Smearing bounds for an electron gas in three bands

Point charges Z fill space on a rigid background of charge density −3/(4πr_s³), with Coulomb forces, in Hartree units. We bound the ground-state energy per particle, ε, at r_s = 0.2, 2, 5 and 80.

Species | Fixed share | Z | Principal masses | Statistics
A | 0.3 | 1 | 1, 1, 5 | Fermi, twelve flavours
B | 0.5 | 1 | 2, 2, 10 | Fermi, twelve flavours
C | 0.2 | 1 | 5, 5, 100 | Fermi, six flavours

Bounds are rounded outwards (lower ones down, upper ones up) unless marked ≈, and each species' trial energy is rounded up. Gaps come from the printed numbers.

Following Lieb and Narnhofer, smear each charge over a radius R, with a share Q(y) of it within yR. By Newton's theorem that lowers the repulsion, and with the self-energies Z²α/R added the electrostatic energy is positive. Here α = (1 + ∫₀¹Q²/y² dy)/2. The background costs ZβR²/(2r_s³) more, with β = ∫₀¹y² dQ. The best R = r_s∛(Zα/β) bounds the potential energy by −cZ^(5/3)/r_s, where c = (3/2)∛(α²β).

(a) The density ∝ (1 + 5y³)(1 − y³) has Q = (3/4)y³ + (3/2)y⁶ − (5/4)y⁹, so Q²/y² = (9/16)y⁴ + (9/4)y⁷ + (3/8)y¹⁰ − (15/4)y¹³ + (25/16)y¹⁶. Then 2α = 1 + 9/80 + 9/32 + 3/88 − 15/56 + 25/272 = 262197/209440, and β = 9/20 + 9/8 − 45/44 = 243/440. So ∛(α/β) = 1.043 and c ≤ 0.9006.

(b) The density ∝ y³(1 − y²) has Q = 4y⁶ − 3y⁸, so Q²/y² = 16y¹⁰ − 24y¹² + 9y¹⁴. Then 2α = 1 + 16/11 − 24/13 + 3/5 = 864/715, and β = 3 − 12/5 = 3/5. So ∛(α/β) = 1.002 and c ≤ 0.9042.

(c) The density ∝ y(1 + 4y²)(1 − y²)² has Q = (30/13)y⁴ + (40/13)y⁶ − (105/13)y⁸ + (48/13)y¹⁰, so Q²/y² = (900/169)y⁶ + (2400/169)y⁸ − (4700/169)y¹⁰ − (5520/169)y¹² + (14865/169)y¹⁴ − (10080/169)y¹⁶ + (2304/169)y¹⁸. Then 2α = 1 + 900/1183 + 800/507 − 4700/1859 − 5520/2197 + 991/169 − 10080/2873 + 2304/3211 = 224714624/163924761, and β = 20/13 + 30/13 − 84/13 + 40/13 = 6/13. So ∛(α/β) = 1.141 and c ≤ 0.9012.

The uniform ball has α = β = 3/5 and c = 9/10, the best of these. Ideal Fermi seas, with the masses' geometric mean, bound the kinetic energy by (0.3 × 0.087700 + 0.5 × 0.061641 + 0.2 × 0.013386)/r_s² ≈ 0.059808/r_s². From above, fermions take the best of a Fermi sea, a polarized one and a polarized determinant of Gaussians on a bcc lattice. The species are either mixed but independent, or apart in neutral domains, and the table has each one's energy per particle.

r_s | 0.2 | 2 | 5 | 80
ε ≥, (a) | −3.008 | −0.4354 | −0.1778 | −0.01125
ε ≥, (b) | −3.026 | −0.4372 | −0.1785 | −0.01130
ε ≥, (c) | −3.011 | −0.4357 | −0.1779 | −0.01126
ε ≥, uniform balls | −3.005 | −0.4351 | −0.1777 | −0.01125
A mixed | 1.394 (sea) | −0.0679 (polarized) | −0.0575 (crystal) | −0.00651 (crystal)
B mixed | 0.594 (sea) | −0.1360 (polarized) | −0.0850 (crystal) | −0.00798 (crystal)
C mixed | −0.443 (sea) | −0.1743 (crystal) | −0.0826 (crystal) | −0.00620 (crystal)
ε ≤, mixed | 0.627 | −0.1232 | −0.0762 | −0.00718
A apart | 3.700 (sea) | −0.0704 (sea) | −0.0682 (polarized) | −0.00939 (crystal)
B apart | 1.253 (sea) | −0.1449 (polarized) | −0.0982 (crystal) | −0.00992 (crystal)
C apart | −0.352 (sea) | −0.2529 (crystal) | −0.1294 (crystal) | −0.01042 (crystal)
ε ≤, apart | 1.667 | −0.1441 | −0.0954 | −0.00986
best gap/(0.9/r_s) | 81% | 65% | 46% | 12%